Young-diagram inequalities for an SU(3) strip with four sites, one square and one pendant site per cell

For each n ∈ ℤ, the sites aₙ, bₙ, cₙ and dₙ have three states (colours), P swaps two sites, and

H = Σₙ [2 [P(aₙ, bₙ) + P(cₙ, dₙ) + P(cₙ, cₙ₊₁) + P(dₙ, aₙ₊₁)] + 3 P(aₙ, cₙ)].

Bound the ground-state energy per cell, e, in exact rationals.

Bounds and percentage ranges are rounded outwards (lower ends down, upper ends up), but values after ≈ are rounded to the nearest. The gap and percentages come from the printed bounds.

Averaged over n, let x = ⟨P(aₙ, bₙ)⟩, y = ⟨P(aₙ, cₙ)⟩, z = ⟨P(cₙ, dₙ)⟩, u = ⟨P(cₙ, cₙ₊₁)⟩ and v = ⟨P(dₙ, aₙ₊₁)⟩, so that e = 2x + 3y + 2z + 2u + 2v. A block here is two groups of sites, with one coupling inside each and one between them. The sum P(A) of all swaps in a group equals Σ(column − row) over the boxes of its Young diagram, which has at most three rows and is written by row lengths. The swaps across are P(A; B) = P(A ∪ B) − P(A) − P(B), and α⊗β → γ gives the diagrams of A, B and A ∪ B. A block's lowest level is a linear inequality on the means, and a linear program combines these.

Single bonds give x ≥ −1, y ≥ −1, z ≥ −1, u ≥ −1 and v ≥ −1, so e ≥ −2 − 3 − 2 − 2 − 2 = −11. Such blocks of three gain nothing in x, y, z, u and v alone.

Blocks of four sites:
- P(c₁, a₂; d₁, c₂) is least for [11]⊗[2] → [211], at −2 + 1 − 1 = −2, tied with [2]⊗[11] → [211] and [2]⊗[2] → [22], so y + z + u + v ≥ −2 (the last optimum had −4).
Then e = 2x + y + 2(y + z + u + v) ≥ −2 − 1 − 4 = −7. An optimal point is x = −1, y = −1, z = −1/2, u = −1/2, v = 0. Such blocks of five or six gain nothing in x, y, z, u and v alone.

Bring in the uncoupled p = ⟨P(bₙ, cₙ)⟩, which must cancel in the end:
- P(d₁, b₂, c₂; a₂) is least for [21]⊗[1] → [211], at −2 − 0 = −2, so x + y + v ≥ −2.
- 2P(b₁, c₁; a₁) − P(b₁, c₁) is least for [11]⊗[1] → [111], at 2(−3 + 1) − (−1) = −3, tied with [2]⊗[1] → [21], so 2x + 2y − p ≥ −3.
- P(c₁, a₂, b₂, d₂; c₂) is least for [22]⊗[1] → [221], at −2 − 0 = −2, tied with [31]⊗[1] → [311], so y + z + u + p ≥ −2.
Then e = x + (1/3)(x + y + v) + (1/3)(2x + 2y − p) + (5/3)(y + z + u + v) + (1/3)(y + z + u + p) ≥ −1 − 2/3 − 1 − 10/3 − 2/3 = −20/3 ≈ −6.6667. An optimal point is x = −1, y = −2/3, z = −1, u = 0, v = −1/3, p = −1/3.

Bring in the uncoupled q = ⟨P(aₙ, dₙ)⟩, which must cancel in the end:
- P(a₁, c₁; b₁, d₁) is least for [11]⊗[2] → [211], at −2 + 1 − 1 = −2, tied with [2]⊗[11] → [211] and [2]⊗[2] → [22], so x + z + p + q ≥ −2.
- P(c₁, a₂, b₂, d₂, c₃; c₂) is least for [32]⊗[1] → [321], at 0 − 2 = −2, tied with [41]⊗[1] → [411], so y + z + 2u + p ≥ −2.
- 2P(a₁, d₁; c₁) − P(a₁, d₁) is least for [11]⊗[1] → [111], at 2(−3 + 1) − (−1) = −3, tied with [2]⊗[1] → [21], so 2y + 2z − q ≥ −3.
Then e = (11/13)x + (6/13)(x + y + v) + (4/13)(2x + 2y − p) + (1/13)(x + z + p + q) + (20/13)(y + z + u + v) + (3/13)(y + z + 2u + p) + (1/13)(2y + 2z − q) ≥ −11/13 − 12/13 − 12/13 − 2/13 − 40/13 − 6/13 − 3/13 = −86/13 ≈ −6.6154. An optimal point is x = −1, y = −8/13, z = −11/13, u = −2/13, v = −5/13, p = −3/13, q = 1/13.

All two-group blocks of up to six among nine consecutive sites (ordered a₁, b₁, c₁, d₁, a₂, …), with 32 unknowns, give e ≥ −548/83 ≈ −6.6024 from 13 inequalities, a separate certificate that is not printed. The uncoupled p and q were picked with hindsight, by trying subsets of the means in this program's certificate.

From above, take products of antisymmetrized blocks. A swap is −1 inside one, and between blocks its mean is the chance of equal colours. Periods of 1, 2 and 3 cells were searched.
- Single sites, repeated every two cells: give colour 1 to a₁, d₁, b₂, c₂ and colour 2 to b₁, c₁, a₂, d₂. Then x = 0, y = 0, z = 0, u = 0 and v = 0, so e ≤ 0.
- Pairs, repeated every two cells: antisymmetrize a₁c₁ in colours {1, 2}, a₂b₂ in colours {1, 2} and c₂d₂ in colours {1, 3}; give colour 3 to b₁, d₁. Then x = (0 − 1)/2 = −1/2, y = (−1 + 1/4)/2 = −3/8, z = (0 − 1)/2 = −1/2, u = 1/4 and v = (0 + 1/4)/2 = 1/8, so e ≤ −19/8 = −2.375.
- Up to three sites, repeated every three cells: antisymmetrize a₁b₁c₁ in a singlet, d₁a₂b₂ in a singlet, c₂c₃d₃ in a singlet and d₂a₃b₃ in a singlet. Then x = −1, y = (−1 + 2×1/3)/3 = −1/9, z = (2×1/3 − 1)/3 = −1/9, u = (2×1/3 − 1)/3 = −1/9 and v = (−2×1 + 1/3)/3 = −5/9, so e ≤ −35/9 ≈ −3.8889.

Numerically, weighted clusters of 9 sites certify e ≥ −6.027 (0.6 s for the best cluster tried), and a matrix-product state of bond dimension 32 certifies e ≤ −5.551 (3 s). The gap between the rational bounds −548/83 (from all two-group blocks) and −35/9 is 2.71, about 29% of the best upper bound's depth below the infinite-temperature energy of 11/3. By the numerical bounds, the rational lower bound's own error is 21 to 39% of that gap.

The matrix-product state has x = −0.9152, y = −0.4431, z = −0.4633, u = −0.2434, v = −0.4890, p = −0.0391 and q = 0.2193 (uncertified). Its excess over −86/13, which includes its own error, is the sum of each inequality's slack times its multiplier:

inequality | slack | multiplier | product
x ≥ −1 | 0.0848 | 11/13 | 0.0718
x + y + v ≥ −2 | 0.1527 | 6/13 | 0.0705
2x + 2y − p ≥ −3 | 0.3225 | 4/13 | 0.0992
x + z + p + q ≥ −2 | 0.8017 | 1/13 | 0.0617
y + z + u + v ≥ −2 | 0.3612 | 20/13 | 0.5557
y + z + 2u + p ≥ −2 | 0.5677 | 3/13 | 0.1310
2y + 2z − q ≥ −3 | 0.9679 | 1/13 | 0.0745

These products, from the rounded means, add up to 1.0644.

With coupling J on the x, z, u and v bonds, e = Jx + 3y + Jz + Ju + Jv. Keep to coupled pairs. Other blocks then matter too:
- P(c₁, d₂, c₃; c₂) is least for [21]⊗[1] → [211], at −2 − 0 = −2, so z + 2u ≥ −2.

J | optimal x, y, z, u, v | e ≥
0 to 3 | −1, −1, −1, 0, 0 | −3 − 2J
3 to 12 | −1, 1/2, −1, −1/2, −1 | 3/2 − (7/2)J